Is there a gap in a chain of 4 species with biased exchange?

Each site of an infinite chain has the states |0⟩, |1⟩, |2⟩, |3⟩, and H = Σhᵢ, where hᵢ acts on 2 consecutive sites as P₁ + P₂ + P₃ + P₄ + P₅ + P₆ + (1/4)P₇, with orthogonal projectors on
P₁: |01⟩ − 2|10⟩
P₂: 3|02⟩ − |20⟩
P₃: 3|03⟩ − |30⟩
P₄: |12⟩ − 3|21⟩
P₅: 2|13⟩ − |31⟩
P₆: |23⟩ − 4|32⟩
P₇: the span of |22⟩, |33⟩
Bound Δ, the infimum of the positive spectrum over all finite defects and domain walls between zero-energy states.

All bounds are rounded outwards (lower ones down, upper ones up).

The moves conserve the counts N(1), N(2) and N(3). Up to period 3, the repeating patterns on which no term acts are 0 and 1.

Upper bounds. H maps a finite defect in such patterns only to other shapes and positions of it, and any positive level among these is at least Δ (z is the Bloch phase per step, tried at ±1). A search of hundreds of defects for low levels gave these examples:
- …000 2 000… only hops, in steps of 1. On it 10H = 10 − 3z − 3z⁻¹. At z = 1 this is 2/5.
- …000 1 000… only hops, in steps of 1. On it 5H = 5 − 2z − 2z⁻¹. At z = 1 this is 1/5.
- …111 23 111… reaches more than 1000 shapes. Keeping 3, 10, 40, 200, 1000 of them, always adding the narrowest neighbour (widths up to 3, 6, 21, 101, 501), and minimizing ⟨H²⟩/⟨H⟩, which ignores zero modes, gives Δ ≤ 0.330, 0.0463, 0.0406, 0.0406, 0.0406, the last at z = 1.

On 3 sites, h₁+h₂ splits the strings on which it acts into connected classes. Those with the lowest nonzero levels are:
012 021 102 120 201 210: [[3,−3,−4,0,0,0], [−3,18,0,0,−3,0], [−4,0,17,−3,0,0], [0,0,−3,2,0,−3], [0,−3,0,0,3,−4], [0,0,0,−3,−4,17]]/10, characteristic polynomial x(x − 2)(20x² − 40x + 7)², eigenvalues 0, (10 − √65)/10 (×2), (10 + √65)/10 (×2), 2
022 202 220 (and 2 more with this spectrum): [[23,−6,0], [−6,20,−6], [0,−6,7]]/20, characteristic polynomial 400x³ − 1000x² + 689x − 107, eigenvalues 0.219, 0.863, 1.42
123 132 213 231 312 321: [[27,−40,−51,0,0,0], [−40,296,0,0,−68,0], [−51,0,289,−68,0,0], [0,0,−68,44,0,−40], [0,−68,0,0,51,−51], [0,0,0,−40,−51,313]]/170, characteristic polynomial x(x − 2)(850x² − 1700x + 273)², eigenvalues 0, 0.176 (×2), 1.82 (×2), 2
133 313 331: [[21,−8,0], [−8,20,−8], [0,−8,9]]/20, characteristic polynomial 400x³ − 1000x² + 661x − 93, eigenvalues 0.192, 0.804, 1.50
222 (and 1 more with this spectrum): 1/2
223 232 322 (and 1 more with this spectrum): [[21,−16,0], [−16,68,−16], [0,−16,81]]/68, characteristic polynomial 4624x³ − 11560x² + 8125x − 1317, eigenvalues 0.231, 0.902, 1.37

Lower bounds. Let εₘ be the least nonzero level of m consecutive terms with open ends. Terms more than 1 apart commute, so their products are ≥ 0, and ‖h‖ ≤ 1. Squaring the block and adding its translates, as Knabe did, then gives Δ ≥ (mεₘ − 1)/(m − 1), which no length below makes positive. A semidefinite program also looks for a γ for which H² − γH splits into positive m-term pieces and positive distant products, so Δ ≥ γ.
m | largest matrix | εₘ ≥ | in the class of | unknowns in the program | γ | seconds
2 | 6 | 0.1760 | 123 | 8 | fails (≈ −0.65) | 0.03
3 | 24 | 0.0578 | 1123 | 116 | fails (≈ −0.12) | 0.09
4 | 60 | 0.0265 | 01123 | 1358 | fails (≈ −0.049) | 1
5 | 180 | 0.0122 | 011123 | – | not run | 0.2

So Δ ≤ 0.0406, and none of these lower bounds is positive.